The scattering length of the finite-range potential −r⁴ ln r in the s wave, bounded by its Born series

In the continuum in three dimensions, H = −∇² + g v(r) (ħ = 1, mass ½), with v(r) = −r⁴ ln r for r < 1 and v = 0 beyond. At zero energy and ℓ = 0 the radial function R approaches 1 − a/r. How tightly do N Born terms confine a at g = −37 and g = 250, and what changes with ℓ = 1?

Bounds are rounded outwards (lower ones down, upper ones up), as is the limit on the eigenvalues x, but coefficients in formulas go to the nearest. Percentages, except shares of μ, come from the printed numbers.

Expand R = Σ(−g)ⁿfₙ from the free solution f₀ = 1. Later orders are bounded and solve −fₙ₊₁″ − 2fₙ₊₁′/r = v fₙ with fₙ₊₁′(1) = −fₙ₊₁(1). Then a = m₀g − m₁g² + m₂g³ − …, with mₙ = fₙ₊₁(1).

v f₀ = −r⁴ ln(r)
f₁ = 1/36 − 13r⁶/1764 + r⁶ ln(r)/42
m₀ = 1/49 ≈ 0.02040816
v f₁ = −r⁴ ln(r)/36 + 13r¹⁰ ln(r)/1764 − r¹⁰ ln²(r)/42
f₂ = 11/15876 − 13r⁶/63504 + r⁶ ln(r)/1512 + 1877r¹²/139518288 − 43r¹² ln(r)/447174 + r¹² ln²(r)/6552
m₁ = 54/107653 ≈ 0.0005016117
m₂ ≈ 0.00001239915, m₃ ≈ 3.065839×10⁻⁷, m₄ ≈ 7.580793×10⁻⁹, m₅ ≈ 1.874478×10⁻¹⁰

These are moments of a positive measure μ on the eigenvalues x of the Birman–Schwinger kernel K = √v (−∇²)⁻¹ √v, and a = ∫ g dμ/(1 + gx). Here Tr K = 1/36 ≈ 0.027778 and Tr K² = 13/21168 ≈ 0.00061413, which exceeds each x², so 0 < x < 1/40. For g > −40, Jensen's inequality for dμ shows that (g/49)/(1 + 54g/2197) is below a for repulsion and above it for attraction. For x dμ it gives a ≤ g/49 − (54g²/107653)/(1 + 0.0247186g). For (1 − 40x)dμ, whose mean is (m₁ − 40m₂)/(m₀ − 40m₁) ≈ 0.0164263, it gives a ≥ 0.00100219g/(1 + 0.0164263g) + 0.0194060g/(1 + g/40). With m₀m₂ − m₁² ≈ 1.4296×10⁻⁹, m₀m₃ − m₁m₂ ≈ 3.7255×10⁻¹¹ and m₁m₃ − m₂² ≈ 4.7130×10⁻¹⁴, the two-point Gauss rule sharpens the first formula to (g/49 + 0.0000302229g²)/(1 + 0.0260599g + 0.0000329671g²). Decimals are shown rounded, while these formulas, the Born sums and the bounds use unrounded ones. The tables use such rules for N moments, fixing nodes at the ends of the range as needed (Radau, Lobatto), and gaps are relative to a as found by direct integration.

At g = −37 the sector has no bound state, since 37 < 40:
N | Born sum | lower | upper | gap
1 | −0.7551 | −10.07 | −0.75 | 106%
2 | −1.442 | −9.92 | −8.33 | 18%
3 | −2.070 | −9.67 | −8.795 | 9.9%
4 | −2.644 | −9.05 | −8.82060 | 2.6%
5 | −3.170 | −8.8226 | −8.8207510 | 0.021%
6 | −3.651 | −8.820780 | −8.820753218 | 0.00030%
Direct integration (uncertified) gives −8.820753226, so the four-term sum misses by 70% and the Gauss rule by 0.0017%.

At g = 250 the series diverges, its radius being below m₀/m₁ ≈ 40.69:
N | Born sum | lower | upper | gap
1 | 5.102 | 0.703 | 5.11 | 604%
2 | −26.25 | 0.714 | 0.778 | 8.8%
3 | 167.5 | 0.718 | 0.7355 | 2.4%
4 | −1030 | 0.73009 | 0.7345 | 0.60%
5 | 6373 | 0.73011 | 0.730236 | 0.017%
6 | −39390 | 0.73022305 | 0.730234 | 0.0015%
Direct integration (uncertified) gives 0.73022331, so the upper bound has 97% of the slack at N = 4. The hard sphere's a ≤ 1 beats the upper bound up to N = 1.

With ℓ = 1, R approaches r − a/r², R/r = Σ(−g)ⁿfₙ, f₀ = 1 and −fₙ₊₁″ − 4fₙ₊₁′/r = v fₙ with fₙ₊₁′(1) = −3fₙ₊₁(1):
v f₀ = −r⁴ ln(r)
f₁ = 1/108 − 5r⁶/972 + r⁶ ln(r)/54
m₀ = 1/243 ≈ 0.004115226
v f₁ = −r⁴ ln(r)/108 + 5r¹⁰ ln(r)/972 − r¹⁰ ln²(r)/54
f₂ = 7/104976 − 5r⁶/104976 + r⁶ ln(r)/5832 + 17r¹²/2187000 − 13r¹² ln(r)/218700 + r¹² ln²(r)/9720
m₁ = 22/820125 ≈ 0.00002682518
m₂ ≈ 1.811906×10⁻⁷, m₃ ≈ 1.229725×10⁻⁹
Now Tr K = 1/108 ≈ 0.0092593, so 0 < x < 1/108. For g > −108, 0.00341575g/(1 + 0.00595727g) + 0.000699473g/(1 + g/108) ≤ a ≤ g/243 − (22g²/820125)/(1 + 0.00675450g). At g = −37 that is −0.20149 ≤ a ≤ −0.201222, around the integrated −0.20124319, a gap of 0.13% instead of 9.9%. The Gauss rule (g/243 + 4.78984×10⁻⁶ g²)/(1 + 0.00768245g + 6.04887×10⁻⁶ g²) gives a ≤ −0.20124307. Numerically, the largest x is 1/147.2 instead of 1/40.44, and its share of μ 95% instead of 99%.